A Schur complement for hard-core bosons on a graph of five sites and eight bonds

The bonds ⟨ij⟩ are 1–2, 1–3, 2–3, 2–4, 2–5, 3–4, 3–5, 4–5. N bosons, at most one to a site, have H = Σ [V nᵢnⱼ − t(bᵢ†bⱼ + bⱼ†bᵢ)]. Enclose the lowest eigenvalue E₀ for
  (a) N = 2; t = 1; V = 6
  (b) N = 2; t = 2; V = 1
  (c) N = 2; t = 1; V = −1
  (d) N = 2; t = 1; V = 4

Bounds, including intermediate ones, are rounded outwards (lower ones down, upper ones up). Percentages come from the rounded numbers as printed.

(a) No off-diagonal element is positive, so by Perron–Frobenius some ground state is nonnegative and has every symmetry. Up to the site permutations (2 3) and (4 5), the amplitudes (with their weights) are ψ₁ on 11000 (2), ψ₂ on 10010 (2), ψ₃ on 01100 (1), ψ₄ on 01010 (4), ψ₅ on 00011 (1). The weight w counts the configurations that share an amplitude. H is symmetric for the squared norm Σ wψ², and ⟨H⟩ = Σ wψ(Hψ)/Σ wψ². On the amplitudes, H acts as
  (Hψ)₁ = 5ψ₁ − 2ψ₂ − ψ₃
  (Hψ)₂ = −2ψ₁ − ψ₂ − 2ψ₄
  (Hψ)₃ = −2ψ₁ + 6ψ₃ − 4ψ₄
  (Hψ)₄ = −ψ₂ − ψ₃ + 4ψ₄ − ψ₅
  (Hψ)₅ = −4ψ₄ + 6ψ₅

Single out ψ₂, which has the lowest diagonal entry. Call its index a, and write Hₐₖ for the coefficient of ψₖ in (Hψ)ₐ. The block Q of the other amplitudes has no positive off-diagonal element. So for any positive vector u, it exceeds the diagonal matrix of the ratios dₖ = (Qu)ₖ/uₖ by a sum of squares. Eliminating those amplitudes then proves H ≥ E, if E is below every dₖ and Σₖ HₐₖHₖₐ/(dₖ − E) ≤ Hₐₐ − E. With u = (1, …, 1) the ratios are 4, 0, 2, 2, and E = −2.14 passes:
  4/(4 + 2.14) + 2/(2 + 2.14) ≤ 1.1346 ≤ −1 + 2.14 = 1.14.

With u = (3, 2, 2, 1) the ratios are 13/3, −1, 5/2, −2, and E = −2.07 passes:
  4/(13/3 + 2.07) + 2/(5/2 + 2.07) ≤ 1.0624 ≤ −1 + 2.07 = 1.07.

For an upper bound, ψ = (6, 19, 3, 4, 2) has Hψ = (−11, −39, −10, −8, −4) and ⟨H⟩ = (−132 − 1482 − 30 − 128 − 8)/(72 + 722 + 9 + 64 + 4) = −1780/871 ≤ −2.0436. Second-order perturbation theory, Hₐₐ − Σₖ HₐₖHₖₐ/(Hₖₖ − Hₐₐ), gives −1 − 2/3 − 2/5 ≈ −2.067, within the bounds.

Hence −2.07 ≤ E₀ ≤ −2.0436, a gap of 1.3% of the trial energy's depth below the best unsymmetrized configuration (at 0). Numerically (uncertified) E₀ ≈ −2.0460, so the lower bound has 91% of the slack.

(b) Now
  (Hψ)₁ = −ψ₁ − 4ψ₂ − 2ψ₃
  (Hψ)₂ = −4ψ₁ − 2ψ₂ − 4ψ₄
  (Hψ)₃ = −4ψ₁ + ψ₃ − 8ψ₄
  (Hψ)₄ = −2ψ₂ − 2ψ₃ − 3ψ₄ − 2ψ₅
  (Hψ)₅ = −8ψ₄ + ψ₅

Single out ψ₄. With u = (1, …, 1) the ratios are −7, −6, −3, 1, and E = −9.4 passes:
  8/(−6 + 9.4) + 16/(−3 + 9.4) + 16/(1 + 9.4) ≤ 6.3915 ≤ −3 + 9.4 = 6.4.

For an upper bound, ψ = (4, 5, 6, 5, 4) has Hψ = (−36, −46, −50, −45, −36) and ⟨H⟩ = (−288 − 460 − 300 − 900 − 144)/(32 + 50 + 36 + 100 + 16) = −1046/117 ≤ −8.9401. Second-order perturbation theory gives −3 − 8 − 4 − 4 = −19, provably too low.

Hence −9.4 ≤ E₀ ≤ −8.9401, a gap of 5.1% of the trial energy's depth below the best unsymmetrized configuration (at 0). Numerically E₀ ≈ −8.9481, so the lower bound has 98% of the slack.

(c) Now
  (Hψ)₁ = −2ψ₁ − 2ψ₂ − ψ₃
  (Hψ)₂ = −2ψ₁ − ψ₂ − 2ψ₄
  (Hψ)₃ = −2ψ₁ − ψ₃ − 4ψ₄
  (Hψ)₄ = −ψ₂ − ψ₃ − 3ψ₄ − ψ₅
  (Hψ)₅ = −4ψ₄ − ψ₅

Single out ψ₄. With u = (1, …, 1) the ratios are −5, −3, −3, −1, and E = −5.9 passes:
  2/(−3 + 5.9) + 4/(−3 + 5.9) + 4/(−1 + 5.9) ≤ 2.8853 ≤ −3 + 5.9 = 2.9.

With u = (5, 5, 8, 6) the ratios are −28/5, −3, −9/4, −1, and E = −5.73 passes:
  2/(−3 + 5.73) + 4/(−9/4 + 5.73) + 4/(−1 + 5.73) ≤ 2.7277 ≤ −3 + 5.73 = 2.73.

For an upper bound, ψ = (4, 4, 7, 6, 5) has Hψ = (−23, −24, −39, −34, −29) and ⟨H⟩ = (−184 − 192 − 273 − 816 − 145)/(32 + 32 + 49 + 144 + 25) = −805/141 ≤ −5.7092. Second-order perturbation theory gives −3 − 1 − 2 − 2 = −8, provably too low.

Hence −5.73 ≤ E₀ ≤ −5.7092, a gap of 0.44% of the trial energy's depth below the best unsymmetrized configuration (at −1). Numerically E₀ ≈ −5.7126, so the lower bound has 84% of the slack.

(d) Now
  (Hψ)₁ = 3ψ₁ − 2ψ₂ − ψ₃
  (Hψ)₂ = −2ψ₁ − ψ₂ − 2ψ₄
  (Hψ)₃ = −2ψ₁ + 4ψ₃ − 4ψ₄
  (Hψ)₄ = −ψ₂ − ψ₃ + 2ψ₄ − ψ₅
  (Hψ)₅ = −4ψ₄ + 4ψ₅

Single out ψ₂. With u = (1, …, 1) the ratios are 2, −2, 0, 0, and E = −2.63 passes:
  4/(2 + 2.63) + 2/(0 + 2.63) ≤ 1.6244 ≤ −1 + 2.63 = 1.63.

With u = (5, 4, 4, 3) the ratios are 11/5, −5/2, 1/4, −4/3, and E = −2.56 passes:
  4/(11/5 + 2.56) + 2/(1/4 + 2.56) ≤ 1.5521 ≤ −1 + 2.56 = 1.56.

For an upper bound, ψ = (4, 9, 3, 3, 2) has Hψ = (−9, −23, −8, −8, −4) and ⟨H⟩ = (−72 − 414 − 24 − 96 − 8)/(32 + 162 + 9 + 36 + 4) = −614/243 ≤ −2.5267. Second-order perturbation theory gives −1 − 1 − 2/3 ≈ −2.667, provably too low.

Hence −2.56 ≤ E₀ ≤ −2.5267, a gap of 1.3% of the trial energy's depth below the best unsymmetrized configuration (at 0). Numerically E₀ ≈ −2.5296, so the lower bound has 91% of the slack.